Moment hierarchy for the mixed-field Ising antiferromagnet on the bond-decorated honeycomb lattice, g = 1.2, h = 0.8

Spins 1/2 with Pauli matrices X, Y, Z sit on the infinite honeycomb lattice with an extra site on every bond. Its 2D cell has five sites (A1, A2, B1 to B3), and B2(−1,0) is B2 shifted by (−1,0) cells. Each cell's six bonds are equivalent, with J = 1: A1–B1, A1–B2(−1,0), A1–B3(0,−1), A2–B1, A2–B2, A2–B3.
H = Σ J ZᵢZⱼ − h Σ Xᵢ − g Σ Zᵢ counts each bond once, with g = 1.2 and h = 0.8. Bound the ground-state energy per site, e.

Bounds and proved ranges are rounded outwards (lower ends down, upper ends up). Gaps and percentages come from the printed numbers.

Let z be the mean of ⟨ZZ⟩ over the bonds, x(A), x(B) those of ⟨X⟩ over each letter's sites and m(A), m(B) those of ⟨Z⟩ over each letter's sites. Then e = 1.2 z − 0.32 x(A) − 0.48 x(B) − 0.48 m(A) − 0.72 m(B). Squares give a first bound. Products are symmetrized, so that anticommuting strings cancel, and a string outside H is bounded by ±1.
Call A1 site 0 and B1, B2(−1,0), B3(0,−1) sites 1 to 3, with T₁ = Z₀Z₁+Z₀Z₂+Z₀Z₃, T₂ = X₀ and T₃ = Z₀. For V = −1.73 − 0.59 T₁ + T₂ + 0.53 T₃,
  0 ≤ V² = 2.9929 + 2.0414 T₁ − 3.46 T₂ − 1.8338 T₃ + 0.3481 T₁² − 1.18 T₁T₂ − 0.6254 T₁T₃ + T₂² + 1.06 T₂T₃ + 0.2809 T₃².
On average T₁ = 3z, T₂ = x(A), T₃ = m(A), T₁² ≤ 9, T₁T₂ = 0, T₁T₃ = 3m(B), T₂² = 1, T₂T₃ = 0 and T₃² = 1, so 6.1242 z − 3.46 x(A) − 1.8338 m(A) − 1.8762 m(B) ≥ −7.4067.
Call B1 site 0 and A1, A2 sites 1 to 2, with T₁ = Z₀Z₁+Z₀Z₂, T₂ = X₀ and T₃ = Z₀. For V = −2.04 − 0.58 T₁ + 0.88 T₂ + T₃,
  0 ≤ V² = 4.1616 + 2.3664 T₁ − 3.5904 T₂ − 4.08 T₃ + 0.3364 T₁² − 1.0208 T₁T₂ − 1.16 T₁T₃ + 0.7744 T₂² + 1.76 T₂T₃ + T₃².
On average T₁ = 2z, T₂ = x(B), T₃ = m(B), T₁² ≤ 4, T₁T₂ = 0, T₁T₃ = 2m(A), T₂² = 1, T₂T₃ = 0 and T₃² = 1, so 4.7328 z − 3.5904 x(B) − 2.32 m(A) − 4.08 m(B) ≥ −7.2816.
Multiplying by 0.09249 and 0.1338 and adding gives e ≥ −1.65933 + R, with the remainder R = 0.00033 z + 0.00002 x(A) + 0.0004 x(B) + 0.00003 m(A) − 0.00057 m(B) (rounded away from zero). Since z ≥ −1, x(A) ≥ −1, x(B) ≥ −1, m(A) ≥ −1 and m(B) ≤ 1, R ≥ −0.00135. So e ≥ −1.6607.

Any state bounds e from above. These repeat a unit along the given cell vectors, perhaps with commuting or disjoint gates on top, so that interval arithmetic can evaluate them on the infinite lattice.
optimized unit | repeated by | e ≤
five unentangled spins | (1,0) (0,1) | −1.5704
five spins with 6 commuting gates exp(−iθSᶻSᶻ), one a bond, in local axes | (1,0) (0,1) | −1.5728
one 15-site cluster | (1,1) (1,−2) | −1.5724
one 15-site cluster joined by two 4-site and one 3-site gate | (1,1) (1,−2) | −1.5729

The matrix ⟨P†Q⟩ over any list of operators is positive semidefinite in every state. A ground state averaged over symmetries keeps its energy, so entries can be equated under translations and 12 point operations, and many vanish or coincide by spin symmetries and time reversal. Optimizing over the remaining entries, or moments, is a semidefinite program, whose dual certificate is verified in interval arithmetic. Lists are centred on A1 and B1, with 1 included, and reach is the sum of an operator's sites' distances from the centre, in bonds. For example, with A1, B1, B2(−1,0), B3(0,−1) as sites 0 to 3, the matrix's real part includes
P \ Q | Z₀ | Z₁ | Z₂ | Z₃ | iY₀
Z₀ | 1 | z | z | z | x(A)
Z₁ | z | 1 | ⟨Z₁Z₂⟩ | ⟨Z₁Z₂⟩ | 0
Z₂ | z | ⟨Z₁Z₂⟩ | 1 | ⟨Z₁Z₂⟩ | 0
Z₃ | z | ⟨Z₁Z₂⟩ | ⟨Z₁Z₂⟩ | 1 | 0
iY₀ | x(A) | 0 | 0 | 0 | 1

rung | operators added (how many at each centre) | moments | e ≥ | relative gap to −1.5729 | uncertified z, x(A), x(B), m(A), m(B) | seconds
1 | X, Y, Z to reach 1 (12+9); H's own bond strings to reach 1 (3+2) | 21 | −1.5762 | 0.21% | −0.86, 0.46, 0.29, −0.87, 0.94 | <0.1
2 | X, Y, Z to reach 4 (57+57); H's own bond strings to reach 5 (12+10) | 163 | −1.5750 | 0.13% | −0.86, 0.45, 0.28, −0.88, 0.95 | 0.1
3 | other Pauli strings on bonds to reach 3 (48+48) | 487 | −1.5730 | 0.0064% | −0.87, 0.44, 0.27, −0.89, 0.96 | 0.4
4 | products of spins two steps apart to reach 2 (54+45) | 921 | −1.5730 | 0.0064% | −0.87, 0.44, 0.27, −0.89, 0.96 | 1
5 | three-spin products to reach 2 (81+27) | 1305 | −1.5730 | 0.0064% | −0.87, 0.44, 0.27, −0.89, 0.96 | 3
6 | three-spin products to reach 3 (162+135) | 1775 | −1.5730 | 0.0064% | −0.87, 0.44, 0.27, −0.89, 0.96 | 8
Three-spin products live on connected triples.

Starting from rung 5's −1.5730, each group of operators is either dropped or extended by one shell, and the extensions' gains were used to choose rung 6:
operators | e ≥ if dropped | next reach (how many) | moments | e ≥ if extended
X, Y, Z | −1.5730 | 5 (93+81) | 1903 | −1.5730
H's own bond strings | −1.5730 | 7 (18+18) | 1460 | −1.5730
other Pauli strings on bonds | −1.5730 | 5 (96+80) | 2033 | −1.5730
products of spins two steps apart | −1.5730 | 4 (108+99) | 2096 | −1.5730
three-spin products | −1.5730 | 3 (162+135) | 1775 | −1.5730

Rung 3 raises the −1.6607 worked out above to −1.5730, with a separate certificate that isn't printed. So −1.5730 ≤ e ≤ −1.5729. Diagonalizing 10 sites with periods (1,0) (1,−2) gives an uncertified −1.5730. Minimizing and maximizing a mean under rung 5 and e ≤ −1.5729 bounds it too.
symmetry-averaged mean | rung 6, uncertified | best trial state | proved range
z | −0.867 | −0.867 | −0.873 to −0.860
x(A) | 0.441 | 0.441 | 0.428 to 0.453
x(B) | 0.268 | 0.268 | not run
m(A) | −0.895 | −0.895 | not run
m(B) | 0.962 | 0.962 | 0.959 to 0.965
ZZ on A1–A2 (2 steps) | 0.802 | not run | 0.790 to 0.813
ZZ on A1–B2 (3 steps) | −0.861 | not run | −0.868 to −0.853
ZZ on A1–A1(1,0) (4 steps) | 0.801 | not run | 0.789 to 0.812

At other values of h, rung 5 and a state with commuting gates, its repeating unit and angles chosen afresh for each row, give these bounds, beside some of the rung's uncertified means:
h | e ≥ | e ≤ | relative gap | x(A) | x(B) | ZZ on A1–A2
0.2 | −1.4483 | −1.4481 | 0.014% | 0.11 | 0.06 | 0.99
0.4 | −1.4729 | −1.4728 | 0.0068% | 0.22 | 0.13 | 0.95
0.6 | −1.5144 | −1.5142 | 0.013% | 0.33 | 0.20 | 0.89
1 | −1.6496 | −1.6489 | 0.042% | 0.55 | 0.35 | 0.69
1.2 | −1.7450 | −1.7433 | 0.098% | 0.66 | 0.44 | 0.55
1.6 | −1.9954 | −1.9895 | 0.30% | 0.84 | 0.65 | 0.26